The best order of 8 unequal parallel dipoles in a linear harmonic trap

8 classical particles move on the x axis: 2 of kind A (moment q = 1, trap energy 0.5x² + 0.1x), 3 of kind B (moment q = 2, trap energy x² − 0.2x), 1 of kind C (moment q = 3, trap energy 1.5x² − 1.5x) and 2 of kind D (moment q = 4, trap energy 2x² − 2x). A pair at distance r adds qq′/r³. Find the order in the ground state, and enclose its energy E₀.

Bounds, including the cost of other orders, are rounded outwards (lower ones down, upper ones up), and the closest rival's energy down and its slack up. Percentages come from the printed bounds.

In a fixed order each pair energy is convex in x′ − x, so it lies above its tangent at trial positions, a constant force 3qq′/r⁴. The particles then decouple. With G the net force on one from the others and the linear term, minimizing kx²/2 − Gx, where k = q, gives E ≥ E_trial − Σ (kx − G)²/(2k) for that whole order. Take AABBBDDC at −4.34, −3.39, −2.41, −1.38, −0.4, 0.74, 2.1, 3.54. For each later particle, a row gives the distance, the pair energy and the force on that particle.
A₁ | 0.95, 1.1664, 3.683 | 1.93, 0.2782, 0.432 | 2.96, 0.0771, 0.078 | 3.94, 0.0327, 0.025 | 5.08, 0.0305, 0.018 | 6.44, 0.015, 0.007 | 7.88, 0.0061, 0.002
A₂ | 0.98, 2.125, 6.505 | 2.01, 0.2463, 0.368 | 2.99, 0.0748, 0.075 | 4.13, 0.0568, 0.041 | 5.49, 0.0242, 0.013 | 6.93, 0.009, 0.004
B₃ | 1.03, 3.6606, 10.662 | 2.01, 0.4926, 0.735 | 3.15, 0.256, 0.244 | 4.51, 0.0872, 0.058 | 5.95, 0.0285, 0.014
B₄ | 0.98, 4.2499, 13.01 | 2.12, 0.8396, 1.188 | 3.48, 0.1898, 0.164 | 4.92, 0.0504, 0.031
B₅ | 1.14, 5.3998, 14.21 | 2.5, 0.512, 0.614 | 3.94, 0.0981, 0.075
D₆ | 1.36, 6.3607, 14.031 | 2.8, 0.5466, 0.586
D₇ | 1.44, 4.0188, 8.372
particle | G | kx | slack
A₁ | −4.345 | −4.34 | 1.3×10⁻⁵
A₂ | −3.423 | −3.39 | 0.00054
B₃ | −4.576 | −4.82 | 0.015
B₄ | −3.085 | −2.76 | 0.026
B₅ | −0.854 | −0.8 | 0.00073
D₆ | 3.084 | 2.96 | 0.0019
D₇ | 8.515 | 8.4 | 0.0017
C₈ | 10.584 | 10.62 | 0.00022
The rows' pair energies sum to 1.606 + 2.5361 + 4.5249 + 5.3297 + 6.0099 + 6.9073 + 4.0188, and the trap adds 40.8240. The minimum for AABBBDDC is therefore in [71.710, 71.757].

trial for AABBBDDC | lower | upper | gap/E₀
equal spacing 1.1 from −4.55, matched to the equilibrium | −44 | 78 | 170%
equilibrium rounded to 0.1 | 63.1 | 72.0 | 12%
equilibrium rounded to 0.01 | 71.710 | 71.757 | 0.066%
equilibrium rounded to 0.001 | 71.7540 | 71.7555 | 0.0021%

The closest rival, ABBBDDCA, taken at −4.06, −2.93, −1.85, −0.84, 0.32, 1.66, 3.01, 4.24, has the unbalanced forces −0.075, 0.005, 0.163, 0.136, −0.321, −0.024, 0.196, −0.07, so it can't go below its energy less its slack, 72.314 − 0.036 = 72.278. Certifying all 1680 orders at their equilibria, in interval arithmetic, took 2.8 s. The table has the lowest 14 and the highest two.
rank | order | spacings | E, at least
1 | AABBBDDC | 0.95, 0.98, 1.03, 0.98, 1.14, 1.36, 1.44 | 71.7554
2 | ABBBDDCA | 1.14, 1.08, 1.01, 1.16, 1.34, 1.35, 1.22 | 72.313
3 | AABBDDCB | 0.96, 0.99, 1.04, 1.18, 1.33, 1.31, 1.27 | 72.381
4 | AABBDDBC | 0.96, 0.99, 1.04, 1.17, 1.33, 1.19, 1.22 | 72.669
5 | AABBDBDC | 0.95, 0.99, 1.04, 1.16, 1.13, 1.16, 1.43 | 72.746
6 | ABABBDDC | 1.12, 0.91, 0.87, 0.98, 1.14, 1.36, 1.44 | 73.10
7 | AABBDCDB | 0.96, 0.99, 1.04, 1.17, 1.25, 1.28, 1.36 | 73.14
8 | AABBBDCD | 0.95, 0.98, 1.02, 0.98, 1.14, 1.27, 1.37 | 73.19
9 | AABBCDDB | 0.95, 0.99, 1.03, 1.09, 1.24, 1.37, 1.37 | 73.25
10 | ABBBDCDA | 1.13, 1.08, 1.01, 1.15, 1.25, 1.31, 1.32 | 73.34
11 | ABABDDCB | 1.13, 0.92, 0.88, 1.17, 1.33, 1.31, 1.27 | 73.66
12 | ABBBCDDA | 1.13, 1.08, 1.00, 1.07, 1.24, 1.41, 1.32 | 73.67
13 | ABBDBDCA | 1.14, 1.09, 1.20, 1.13, 1.14, 1.35, 1.22 | 73.77
14 | AABBBCDD | 0.95, 0.98, 1.02, 0.98, 1.06, 1.25, 1.47 | 73.79
1679 | DCBBAABD | 1.30, 1.01, 0.90, 0.77, 0.66, 0.80, 1.20 | 97.11
1680 | DCBAABBD | 1.30, 1.01, 0.76, 0.65, 0.77, 0.95, 1.21 | 97.34
The first equilibrium's energy is at most 71.7555. So 71.7554 ≤ E₀ ≤ 71.7555, and the ground state is AABBBDDC. Any other order costs at least 0.55 more, about 0.77% of E₀.